Raising a lower bound with many small moment matrices: two S–F σ bonds of sulfur difluoride with its F1–S and S–F3 bonds stretched to 3.40 Å

Sulfur difluoride (F₂S, SMILES FSF, with its heavy atoms numbered from the left), with its F1–S and S–F3 bonds stretched from 1.63 to 3.40 Å. We keep 4 electrons in 4 atom-centred combinations of RHF/6-31G orbitals, and freeze the other 30. They are 1 = p(F1→S), 2 = p(S→F1), 3 = p(S→F3), 4 = p(F3→S).

Let a_p and b_p remove an up and a down electron from orbital p, and E_pq = a_p†a_q + b_p†b_q. Then H = Σ h_pq E_pq + ½ Σ (pq|rs) (E_pq E_rs − δ_qr E_ps) is defined by these rounded integrals, with h_pq = h_qp and (pq|rs) = (qp|rs) = (rs|pq). Any others are set to zero. That can drop small repulsion integrals, apart from their mean field, which we add to h. With that and the rounding, this H is only a model of the active space. Energies are in millihartree.
h11 = −1262, h22 = −1174, h33 = −1174, h44 = −1262, h12 = −4, h13 = 1, h14 = −1, h23 = −1, h24 = 1, h34 = −4
(11|11) = 876, (11|22) = 172, (11|33) = 155, (11|44) = 105, (22|22) = 469, (22|33) = 417, (22|44) = 155, (33|33) = 469, (33|44) = 172, (44|44) = 876
(23|23) = 26
(11|12) = −12, (22|12) = −4, (22|34) = −4, (33|12) = −4, (33|34) = −4, (44|34) = −12

E₀ is the lowest energy of this finite-basis H for 4 electrons with total spin 0. ⟨H⟩ is linear in the moments γ_pq = ⟨E_pq⟩ and Γ(pq|rs) = ⟨E_pq E_rs⟩ − δ_qr γ_ps, the spin-free one- and two-electron reduced density matrices (RDMs). As H is real, we can take the state to be real, with γ_pq = γ_qp and Γ(pq|rs) = Γ(rs|pq) = Γ(qp|sr). Minimizing ⟨H⟩ over all values of the moments that meet a chosen set of necessary conditions is a semidefinite program, and gives a lower bound (the variational 2-RDM method, or bootstrap).

Our operators are the excitations E_pq, the triplet excitations M_pq = √6 b_p†a_q, the singlet pairs S_pq = b_q a_p + b_p a_q, the triplet pairs T_pq = √6 a_q a_p, the hole pairs S† and T†, and c_p = √2 a_p and c†. The square roots only clear fractions. Averaging a state over all directions of its spin leaves γ and Γ unchanged, so we always do so, for trial states too. Then γ and Γ determine the averages of our operators' products. Normal ordering gives
⟨E_pq†E_rs⟩ = δ_pr γ_qs + Γ(qp|rs)
⟨M_pq†M_rs⟩ = 3δ_pr γ_qs − Γ(qp|rs) − 2Γ(qs|rp)
⟨S_pq†S_rs⟩ = Γ(pr|qs) + Γ(ps|qr)
For holes, add 2δ_pq w_rs + 2δ_rs w_pq − δ_ps w_rq − δ_rq w_ps to each Γ(pq|rs), where w = δ − γ.

The N-representability conditions that we impose are:
- Sum rules, two for the number of electrons and one for the total spin: R = Σ γ_pp − 4, R_pq = Σ_r Γ(pq|rr) − 3γ_pq and V_pq = Σ_r Γ(pr|rq) are zero.
- Box bounds: 0 ≤ γ_pp ≤ 2, 0 ≤ Γ(pp|qq) ≤ 4, and any other γ is within ±1 and Γ within ±2.
- ⟨A†A⟩ ≥ 0 for each single operator A above.
- The square O†O has ⟨O†O⟩ ≥ 0 for every real combination O of the operators in a chosen basis, so that their moment matrix ⟨A†B⟩ is positive semidefinite. It has a block for each type of operator, and the constant 1 counts as type E. Complete blocks give the P (S, T), Q (S†, T†) and G (E, M) conditions.

This H is small enough to diagonalize, so we do that first. To make a trial state, we take the main kets of the exact lowest state, and optimize and round their amplitudes. This trial state, which we don't normalize, gives an upper bound. In its kets, pq creates the singlet pair a_p†b_q† + a_q†b_p†, and pp creates a_p†b_p†.
ψ = 50|12 34⟩ + 23|14 23⟩ + 5|11 34⟩ + 5|12 44⟩ + |12 33⟩ + |22 34⟩
Its energy is U ≈ −3726.248, and its correlation energy, counted from the determinant of its most occupied natural orbitals, is 437. The orbitals hold 1.01, 0.99, 0.99 and 1.01 electrons. By the gap we mean U minus the lower bound, and by a gain or loss a rise or fall of the lower bound. We also solve with complete blocks beforehand, and use that bound and E₀ to judge our progress and decide when to stop.

We start with these operators in the basis:
Complete blocks: S†, T†
The bound is then −3917.4.

Small matrices are cheaper than large ones, so instead of enlarging that basis we now choose small sets of operators of one type, and require each set's own moment matrix to be positive semidefinite. Sets may overlap. A step can start a new set, extend one, or merge two, and its cost is the number of new entries below the diagonal. At each step we look for moves that would rule out the current minimizer, and shortlist them by cheap estimates that use ψ. We try each candidate by solving again, and keep the one that gains most for its cost. Those that we show or work through are picked afterwards: the best of each sort of move, and a random sample of the others. Choices are made before rounding, and ties or very near ties are broken arbitrarily. Gains, losses and computed bounds follow from the rounded gaps, so a very small gain or loss shows as zero. Moments, matrix entries, weights and other diagnostics are each rounded from unrounded values, so they can disagree in the last digits, or show as zero when small. Numbers are computed in floating point unless they are called proved. Proved bounds are rounded outwards, and the windows between them come from the printed numbers, as do percentages. By the minimizer we mean the optimal moments, taken near their analytic centre if they aren't unique.

The dual solution is a certificate: it writes ⟨H⟩ as the bound plus nonnegative terms, such as weighted squares. A term's slack is its value in ψ, so the slacks add up to the gap and show where the bound, or ψ, falls short. In a tight certificate, an operator's square can therefore have a large weight only if the operator nearly annihilates ψ. A certificate's split into squares isn't unique, so squares that we quote in different places can come from different splits.

Step 1. The gap is 191.2. We try 18 candidates, and show 4.
Slack in each block or other part of the certificate, leaving out any that rounds to zero: box bounds 1, single operators 13, S† 5, T† 172.
Terms with most slack, taking at most one from each block: the square of T14† + 0.06 T13† + 0.06 T24† + … with weight 62 has 119.
candidate | a violated O | ⟨O†O⟩ | in ψ | cost | gain
start {E11, E22, E33} | E11 − 0.9 E33 − 0.4 E22 | −2.3 | 0.10 | 3 | 143.6
start {M24, M31} | M24 − M31 | −5.8 | 1.2 | 1 | 0.4
start {M41, M42} | M42 − 0.2 M41 | −0.10 | 0.60 | 1 | 0.9
start {S11, S12} | S11 − 0.2 S12 | −0.10 | 0.008 | 1 | 3.7
We start {E11, E22, E33}.

Step 2. The gap is 47.6. We try 19 candidates, and show 4.
The off-diagonal moments that lower the minimizer's energy most, relative to ψ, are Γ(11|12) = 0.76 (0.10 in ψ; coefficient −24 in ⟨H⟩, counting every term with this moment), Γ(34|44) = 0.76 (0.10 in ψ; coefficient −24 in ⟨H⟩) and Γ(23|23) = −0.27 (0.00 in ψ; coefficient 26 in ⟨H⟩).
candidate | a violated O | ⟨O†O⟩ | in ψ | cost | gain
start {E11, E12} | E11 − 0.9 E12 | −0.80 | 1.9 | 1 | 2.3
start {E22, E44} | E22 − E44 | −0.62 | 0.014 | 1 | 5.3
start {S12, S22} | S22 − 0.6 S12 | −0.73 | 0.52 | 1 | 3.8
start {S34, S44} | S44 − 0.8 S34 | −2.0 | 0.71 | 1 | 23.1
We start {S34, S44}.

Step 3. The gap is 24.53. We try 20 candidates, and show 6.
candidate | a violated O | ⟨O†O⟩ | in ψ | cost | gain
add E12 to {E11, E22, E33} | E11 − 0.7 E12 − 0.5 E22 | −0.51 | 0.75 | 3 | 5.31
start {M31, M41, M42} | M42 − 0.9 M41 + 0.5 M31 | −3.6 | 2.3 | 3 | 3.70
start {M41, M42} | M42 − 0.8 M41 | −2.3 | 1.6 | 1 | 3.24
start {S11, S12} | S11 − 0.6 S12 | −1.1 | 0.35 | 1 | 7.87
start {S11, S12, S34} | S11 − 0.8 S12 + 0.4 S34 | −1.8 | 1.0 | 3 | 7.88
start {S22, S33} | S22 + 0.4 S33 | −0.28 | 0.001 | 1 | 3.05
We start {S11, S12}.

Step 4. The gap is 16.66. We try 20 candidates, and show 7.
Slack by part: single operators 0.2, E 2.4, S 1.1, S† 2.3, T† 10.7.
Terms with most slack: the square of T14† + 0.74 T24† + 0.45 T13† − 0.08 T12† + … with weight 3.3 has 6.4; the square of E11 − 0.62 E33 − 0.47 E22 with weight 103 has 2.4.
Off the diagonal, the energy is lowered most by Γ(12|33) = 0.83 (0.12 in ψ; coefficient −8 in ⟨H⟩), Γ(22|34) = 0.69 (0.12 in ψ; coefficient −8 in ⟨H⟩), Γ(11|12) = 0.29 (0.10 in ψ; coefficient −24 in ⟨H⟩) and Γ(23|23) = −0.09 (0.00 in ψ; coefficient 26 in ⟨H⟩).
The minimizer has Γ(12|34) = 1.02 (0.01 in ψ; coefficient 0 in ⟨H⟩) and Γ(13|42) = 0.48 (0.00 in ψ; coefficient 0 in ⟨H⟩). For A = M12, B = M43 and C = M34,
⟨A†A⟩ = 3γ22 − 2Γ(11|22) − Γ(12|21) = 0
⟨A†B⟩ = −Γ(12|34) − 2Γ(14|32) = −0.79, ⟨B†B⟩ = 3γ33 − 2Γ(33|44) − Γ(34|43) = 0.15
⟨A†C⟩ = −Γ(12|43) − 2Γ(13|42) = −0.53, ⟨B†C⟩ = −3Γ(34|34) = 0.00, ⟨C†C⟩ = 3γ44 − 2Γ(33|44) − Γ(34|43) = 0.22
So O = A + 0.8B + 0.5C has ⟨O†O⟩ = −1.6, against 0.79 in ψ.
candidate | a violated O | ⟨O†O⟩ | in ψ | cost | gain
add the constant to {E11, E22, E33} | E22 + 0.6 E33 − 1.6 | −0.056 | 0.0093 | 3 | 3.38
add E34 to {E11, E22, E33} | E22 − 0.9 E11 − 0.5 E34 | −0.60 | 0.42 | 3 | 5.03
add E44 to {E11, E22, E33} | E22 − E44 | −0.18 | 0.014 | 3 | 3.38
start {E32, E42} | E32 + 0.6 E42 | −0.39 | 0.40 | 1 | 1.67
start {M12, M34, M43} | M12 + 0.8 M43 + 0.5 M34 | −1.6 | 0.79 | 3 | 1.15
start {M21, M43} | M43 + 0.9 M21 | −0.62 | 0.79 | 1 | 0.38
start {S22, S33} | S22 + 0.6 S33 | −0.14 | 0.001 | 1 | 1.27
We add E34 to {E11, E22, E33}.

Step 5. The gap is 11.63. We try 21 candidates, and show 5.
Terms with most slack: the square of T24† + 0.83 T14† − 0.18 T12† + … with weight 2.4 has 3.9; the square of E11 − 0.62 E33 − 0.48 E22 + 0.03 E34 with weight 102 has 2.6.
Off the diagonal, the energy is lowered most by Γ(12|33) = 0.77 (0.12 in ψ; coefficient −8 in ⟨H⟩), Γ(11|12) = 0.29 (0.10 in ψ; coefficient −24 in ⟨H⟩) and Γ(23|23) = −0.08 (0.00 in ψ; coefficient 26 in ⟨H⟩).
candidate | a violated O | ⟨O†O⟩ | in ψ | cost | gain
add E21 to {E11, E22, E33, E34} | E33 − 0.8 E11 − 0.3 E21 | −0.076 | 0.16 | 4 | 3.71
start {E23, E41} | E23 + E41 | −1.3 | 0.02 | 1 | 0.06
start {M12, M42, M43} | M43 − 0.8 M42 − 0.7 M12 | −3.3 | 1.0 | 3 | 0.11
start {S22, S23, S33} | S22 − S23 + 0.6 S33 | −0.88 | 0.006 | 3 | 1.51
start {S22, S33} | S22 + 0.7 S33 | −0.16 | 0.002 | 1 | 1.33
We start {S22, S33}.

Step 6. The gap is 10.30. We try 22 candidates, and show 7.
candidate | a violated O | ⟨O†O⟩ | in ψ | cost | gain
add the constant to {E11, E22, E33, E34} | E22 + 0.7 E33 − 1.6 | −0.039 | 0.018 | 4 | 2.19
add E21 to {E11, E22, E33, E34} | E33 − 0.8 E11 − 0.3 E21 | −0.092 | 0.16 | 4 | 3.61
add S23 to {S22, S33} | S22 − S23 | −0.55 | 0.006 | 2 | 0.18
start {E13, E23} | E23 + 0.6 E13 | −0.38 | 0.40 | 1 | 1.83
start {M21, M24, M34} | M34 − 0.8 M21 − 0.8 M24 | −2.5 | 1.1 | 3 | 0.02
start {M21, M31} | M21 + 0.7 M31 | −1.0 | 0.76 | 1 | 0.01
start {S23, S33} | S23 − 0.8 S33 | −0.26 | 0.005 | 1 | 0.12
We start {E13, E23}.

Step 7. The gap is 8.47. We try 18 candidates, and show 5.
Slack by part: E 3.4, S 0.9, S† 1.9, T† 2.3.
Terms with most slack: the square of E11 − 0.61 E33 − 0.47 E22 + … with weight 109 has 2.3; the square of S14† + 0.31 S24† − 0.04 S23† − 0.03 S22† + … with weight 12 has 1.4; the square of E23 + 0.35 E13 with weight 9.2 has 1.1.
The minimizer has Γ(12|33) = 0.77 (0.12 in ψ; coefficient −8 in ⟨H⟩), γ11 = 1.03, γ33 = 0.992, Γ(11|11) = 0.07, Γ(11|12) = 0.24, Γ(11|33) = 1.058, Γ(12|21) = 0.72 and Γ(33|33) = 0.091. For O = E33 − 0.8 E11 − 0.3 E21,
⟨O†O⟩ = [γ33 + Γ(33|33)] + 0.64[γ11 + Γ(11|11)] + 0.09[γ11 + Γ(12|21)] − 1.6Γ(11|33) − 0.6Γ(12|33) + 0.48Γ(11|12) = 1.083 + 0.704 + 0.158 − 1.693 − 0.462 + 0.115 = −0.095, against 0.16 in ψ.
candidate | a violated O | ⟨O†O⟩ | in ψ | cost | gain
add the constant to {E11, E22, E33, E34} | E22 + 0.8 E33 − 1.7 | −0.046 | 0.019 | 4 | 2.33
add E21 to {E11, E22, E33, E34} | E33 − 0.8 E11 − 0.3 E21 | −0.10 | 0.16 | 4 | 1.81
start {E32, E33} | E32 − 0.5 E33 | −0.18 | 0.26 | 1 | 0.08
start {S13, S23, S33} | S23 − 0.8 S33 − 0.4 S13 | −1.2 | 0.21 | 3 | 0.74
start {S23, S33} | S23 − 0.9 S33 | −0.89 | 0.006 | 1 | 0.39
We add the constant to {E11, E22, E33, E34}.

Step 8. The gap is 6.14. We try 19 candidates, and show 5.
Slack by part: E 2.3, S 0.2, S† 1.8, T† 1.8.
The minimizer has Γ(23|33) = 0.26 (0.00 in ψ; coefficient 0 in ⟨H⟩), Γ(12|33) = 0.75 (0.12 in ψ; coefficient −8 in ⟨H⟩), Γ(11|33) = 1.02, Γ(13|31) = 0.11, Γ(13|32) = −0.33, Γ(13|33) = −0.18, Γ(22|33) = 0.95, Γ(23|32) = −0.90 and Γ(33|33) = 0.02. For O = S23 − S33 − 0.4 S13,
⟨O†O⟩ = [Γ(22|33) + Γ(23|32)] + 2Γ(33|33) + 0.16[Γ(11|33) + Γ(13|31)] − 4Γ(23|33) − 0.8[Γ(12|33) + Γ(13|32)] + 1.6Γ(13|33) = 0.05 + 0.04 + 0.18 − 1.04 − 0.34 − 0.29 = −1.40, against 0.21 in ψ.
candidate | a violated O | ⟨O†O⟩ | in ψ | cost | gain
add E21 to {1, E11, E22, E33, E34} | E33 − 0.9 E11 − 0.3 E21 | −0.20 | 0.14 | 5 | 2.06
start {E11, E23} | E23 − 0.5 E11 | −0.28 | 0.27 | 1 | 0.14
start {E11, E32, E44} | E32 − 0.8 E11 + 0.7 E44 | −1.4 | 0.03 | 3 | 0.23
start {M21, M31} | M21 + 0.8 M31 | −1.6 | 0.85 | 1 | 0.16
start {S13, S23, S33} | S23 − S33 − 0.4 S13 | −1.4 | 0.21 | 3 | 1.01
We add E21 to {1, E11, E22, E33, E34}.

Step 9. The gap is 4.08. We try 18 candidates, and show 6.
Slack by part: single operators 0.02, E 1.48, S 0.24, S† 0.47, T† 1.87.
Terms with most slack: the square of E33 + 0.98 E22 − 0.04 E34 − 1.92 + … with weight 94 has 1.4; the square of T34† − 0.98 T12† − 0.38 T13† + 0.38 T24† + … with weight 1.0 has 0.9.
Off the diagonal, the energy is lowered most by Γ(11|12) = 0.15 (0.10 in ψ; coefficient −24 in ⟨H⟩), Γ(34|44) = 0.15 (0.10 in ψ; coefficient −24 in ⟨H⟩) and Γ(12|33) = 0.22 (0.12 in ψ; coefficient −8 in ⟨H⟩).
candidate | a violated O | ⟨O†O⟩ | in ψ | cost | gain
add E14 to {E13, E23} | E14 − E23 | −1.7 | 0.04 | 2 | 0.26
start {E14, E23} | E14 − E23 | −1.7 | 0.04 | 1 | 0.23
start {E22, E23} | E23 − 0.4 E22 | −0.14 | 0.17 | 1 | 0.10
start {E32, E41} | E32 − E41 | −1.7 | 0.04 | 1 | 0.23
start {E41, E44} | E41 − 0.3 E44 | −0.11 | 0.10 | 1 | 0.09
start {M12, M43} | M12 + M43 | −3.7 | 0.84 | 1 | 0.29
We start {M12, M43}.

Step 10. The gap is 3.79. We try 18 candidates, and show 5.
The minimizer has Γ(11|14) = 0.20 (0.00 in ψ; coefficient 0 in ⟨H⟩), Γ(11|11) = 0.02, Γ(11|44) = 1.01 and Γ(14|41) = −0.98. For O = S11 − S14,
⟨O†O⟩ = 2Γ(11|11) + [Γ(11|44) + Γ(14|41)] − 4Γ(11|14) = 0.04 + 0.03 − 0.80 = −0.73, against 0.044 in ψ.
candidate | a violated O | ⟨O†O⟩ | in ψ | cost | gain
add S14 to {S11, S12} | S11 − S14 | −0.73 | 0.044 | 2 | 0.09
start {E32, E41} | E32 − E41 | −0.43 | 0.036 | 1 | 0.03
start {S11, S14} | S11 − S14 | −0.73 | 0.044 | 1 | 0.08
start {S11, S14, S44} | S14 − 0.7 S11 − 0.7 S44 | −1.1 | 0.04 | 3 | 0.08
start {S22, S23} | S22 − S23 | −0.80 | 0.006 | 1 | 0.08
We start {S22, S23}.

Step 11. The gap is 3.71. We try 21 candidates, and show 6.
The minimizer has Γ(14|32) = −0.22 (−0.01 in ψ; coefficient 0 in ⟨H⟩), γ33 = 0.99, γ44 = 1.01, Γ(14|41) = −0.98 and Γ(23|32) = −0.96. For O = E14 + E23,
⟨O†O⟩ = [γ44 + Γ(14|41)] + [γ33 + Γ(23|32)] + 2Γ(14|32) = 0.03 + 0.03 − 0.44 = −0.38, against 0.008 in ψ.
candidate | a violated O | ⟨O†O⟩ | in ψ | cost | gain
add E14 to {E13, E23} | E14 + E23 | −0.38 | 0.008 | 2 | 0.04
add M34 to {M12, M43} | M12 + M34 | −1.7 | 0.87 | 2 | 0.02
start {E14, E23} | E14 + E23 | −0.38 | 0.008 | 1 | 0.04
start {E32, E41} | E32 + E41 | −0.38 | 0.008 | 1 | 0.04
start {M21, M42, M43} | M43 + 0.7 M21 − 0.5 M42 | −1.9 | 0.79 | 3 | 0.02
start {S14, S23} | S23 − 0.4 S14 | −0.0065 | 0.0054 | 1 | 0.05
We start {S14, S23}.

Step 12. The gap is 3.66. We try 20 candidates, and show 7.
The minimizer has Γ(11|14) = 0.081 (0.00 in ψ; coefficient 0 in ⟨H⟩), Γ(13|42) = 0.90 (0.00 in ψ; coefficient 0 in ⟨H⟩), Γ(11|11) = 0.02, Γ(11|44) = 1.02, Γ(12|13) = 0.00, Γ(12|43) = −0.88, Γ(14|41) = −0.98, Γ(22|33) = 0.97 and Γ(23|32) = −0.96. For O = S14 − 0.9 S11 − 0.1 S23,
⟨O†O⟩ = [Γ(11|44) + Γ(14|41)] + 1.62Γ(11|11) + 0.01[Γ(22|33) + Γ(23|32)] − 3.6Γ(11|14) − 0.2[Γ(12|43) + Γ(13|42)] + 0.36Γ(12|13) = 0.04 + 0.03 + 0.00 − 0.29 + 0.00 + 0.00 = −0.22, against 0.038 in ψ.
candidate | a violated O | ⟨O†O⟩ | in ψ | cost | gain
merge {S11, S12} and {S14, S23} | S14 − 0.9 S11 − 0.1 S23 | −0.22 | 0.038 | 4 | 0.02
add E14 to {E13, E23} | E14 + E23 | −0.36 | 0.008 | 2 | 0.04
start {E14, E23, E41} | E23 + 0.7 E14 − 0.7 E41 | −0.51 | 0.012 | 3 | 0.05
start {E23, E41} | E23 − E41 | −0.34 | 0.022 | 1 | 0.00
start {E32, E41} | E32 + E41 | −0.36 | 0.008 | 1 | 0.04
start {S11, S14} | S14 − 0.9 S11 | −0.22 | 0.039 | 1 | 0.01
start {S14, S44} | S14 − 0.9 S44 | −0.22 | 0.039 | 1 | 0.01
We start {E32, E41}.

Step 13. The gap is 3.62. We try 24 candidates, and show 7.
The minimizer has Γ(14|44) = 0.16 (0.00 in ψ; coefficient 0 in ⟨H⟩), Γ(11|44) = 1.02, Γ(14|41) = −0.98 and Γ(44|44) = 0.02. For O = S14 − S44,
⟨O†O⟩ = [Γ(11|44) + Γ(14|41)] + 2Γ(44|44) − 4Γ(14|44) = 0.04 + 0.04 − 0.64 = −0.56, against 0.044 in ψ.
candidate | a violated O | ⟨O†O⟩ | in ψ | cost | gain
merge {S11, S12} and {S14, S23} | S11 − S14 + 0.1 S23 | −0.54 | 0.043 | 4 | 0.24
add M13 to {M12, M43} | M12 − 0.7 M13 | −1.4 | 0.70 | 2 | 0.01
add S14 to {S34, S44} | S14 − S44 | −0.56 | 0.044 | 2 | 0.23
start {E11, E14} | E14 − 0.3 E11 | −0.063 | 0.10 | 1 | 0.04
start {M42, M43} | M43 + 0.7 M42 | −1.3 | 0.70 | 1 | 0.01
start {S11, S14} | S11 − S14 | −0.53 | 0.044 | 1 | 0.17
start {S14, S44} | S14 − S44 | −0.56 | 0.044 | 1 | 0.17
We start {S14, S44}.

Steps 14 to 18, showing only what we keep:
step | gap | choice | cost | gain
14 | 3.45 | merge {S34, S44} and {S14, S44} | 1 | 0.06
15 | 3.39 | add E12 to {1, E11, E21, E22, E33, E34} | 6 | 0.09
16 | 3.30 | start {M12, M34} | 1 | 0.20
17 | 3.10 | add S13 to {S22, S33} | 2 | 0.06
18 | 3.04 | add E43 to {1, E11, E12, E21, E22, E33, E34} | 7 | 1.19

We stop here, because the gap meets our target of 2.036. We did try 22 more candidates, which would have gained up to 0.026, but we leave them out. We end with 10 sets and 41 entries, for which the bound is −3728.095 and the gap is 1.847:
set | loss if removed
E13, E23 | 0.003
E32, E41 | 0.002
1, E11, E12, E21, E22, E33, E34, E43 | 183.2
M12, M43 | 0.015
M12, M34 | 0.338
S11, S12 | 0.000
S22, S23 | 0.284
S14, S23 | 0.039
S14, S34, S44 | 0.315
S13, S22, S33 | 0.389
Merging all the sets of each type would take 105 entries and leave a gap of 1.697.

Completing every block, which gives all of P, Q and G, would leave a gap of 1.606. Adding the T1 and T2 conditions as well, ⟨O†O + OO†⟩ ≥ 0 for every cubic O, would leave 0.120.

For a proof in whole numbers, we take the conditions that we chose, and leave out operators or split blocks wherever that loses little. We then search for whole numbers near their sum-of-squares certificate for 40⟨H⟩, by lattice reduction and simulated annealing, having found nothing good enough for 10⟨H⟩ or 20⟨H⟩. Each Gram matrix Z below is given by its lower triangle. It is positive semidefinite, since in Gaussian elimination every pivot is positive, and so Σ Z_AB ⟨A†B⟩ ≥ 0.

1: 96043
E11: −33596 17184
E22: −31872 8573 11828
E33: −30601 7789 11509 11342
E12: 623 −676 10 48 43
E43: −1936 626 664 647 −8 40
E21: 372 40 −206 −208 −12 −9 7
E34: 437 −14 −212 −213 −9 −10 6 6
Pivots: 96043, 5432, 30, 0.29, 0.17, 0.08, 0.002, 0.01

M43: 46
M12: 2 11
Pivots: 46, 11

M12: 45
M34: 18 10
Pivots: 45, 2.8

S23: 99
S22: −23 55
Pivots: 99, 50

S23: 369
S14: −122 67
Pivots: 369, 27

S44: 166
S14: −26 10
S34: −22 4 3
Pivots: 166, 5.9, 0.03

S22: 291
S33: 220 244
Pivots: 291, 78

S44†: 3598
S11†: 0 3359
S22†: 0 6 309
S14†: 22 −4 0 255
S23†: 0 0 21 158 250
S33†: 5 0 40 0 −2 228
S34†: 118 0 0 −16 −13 39 12
S12†: 0 105 45 −13 −12 0 0 11
S13†: 0 −12 0 30 27 −12 −4 −2 5
S24†: −13 0 −13 27 30 0 −2 −4 4 5
Pivots: 3598, 3359, 309, 255, 151, 223, 0.24, 0.05, 0.08, 0.11

Sum rules: −5510 R − 6246 R11 − 54 R12 + 24 R13 + 8 R14 − 3919 R22 + 4 R23 + 26 R24 − 3137 R33 − 1284 R34 + 10114 R44 − 166 V11 − 54 V12 + 24 V13 + 8 V14 + 161 V22 + 4 V23 + 26 V24 + 161 V33 − 60 V34 − 166 V44
Subtract the averages of all these from 40⟨H⟩. For example, these coefficients of 40⟨H⟩ split as follows:
γ12: −320 = 226 (E) − 708 (S†) + 162 (sum rules)
γ34: −320 = −3424 (E) − 748 (S†) + 3852 (sum rules)
Γ(11|12): −960 = −1272 (E) + 420 (S†) − 108 (sum rules)
Γ(12|22): −320 = −392 (E) + 180 (S†) − 108 (sum rules)
Γ(12|33): −320 = −320 (E) + 54 (S†) − 54 (sum rules)
Γ(22|34): −320 = 904 (E) + 60 (S†) − 1284 (sum rules)
Γ(23|32): 1040 = 468 (S) + 250 (S†) + 322 (sum rules)
Γ(33|34): −320 = 868 (E) + 156 (S†) − 1344 (sum rules)
Γ(34|44): −960 = −88 (S) + 472 (S†) − 1344 (sum rules)
The remainder is −149135 + 2γ24 + 30Γ(11|11) + 70Γ(33|33) + 44Γ(44|44), which by the box bounds is at least −149137.
So E₀ ≥ −149137/40. The computed bound was −3728.095, so this shorter proof gives up 0.330.

With the trial state, we have proved −3728.425 ≤ E₀ ≤ −3726.248, a window of 2.177, or 0.50% of ψ's correlation energy. Our earlier diagonalization gave E₀ ≈ −3726.345, so the lower bound is off by 2.080 and the upper by 0.097.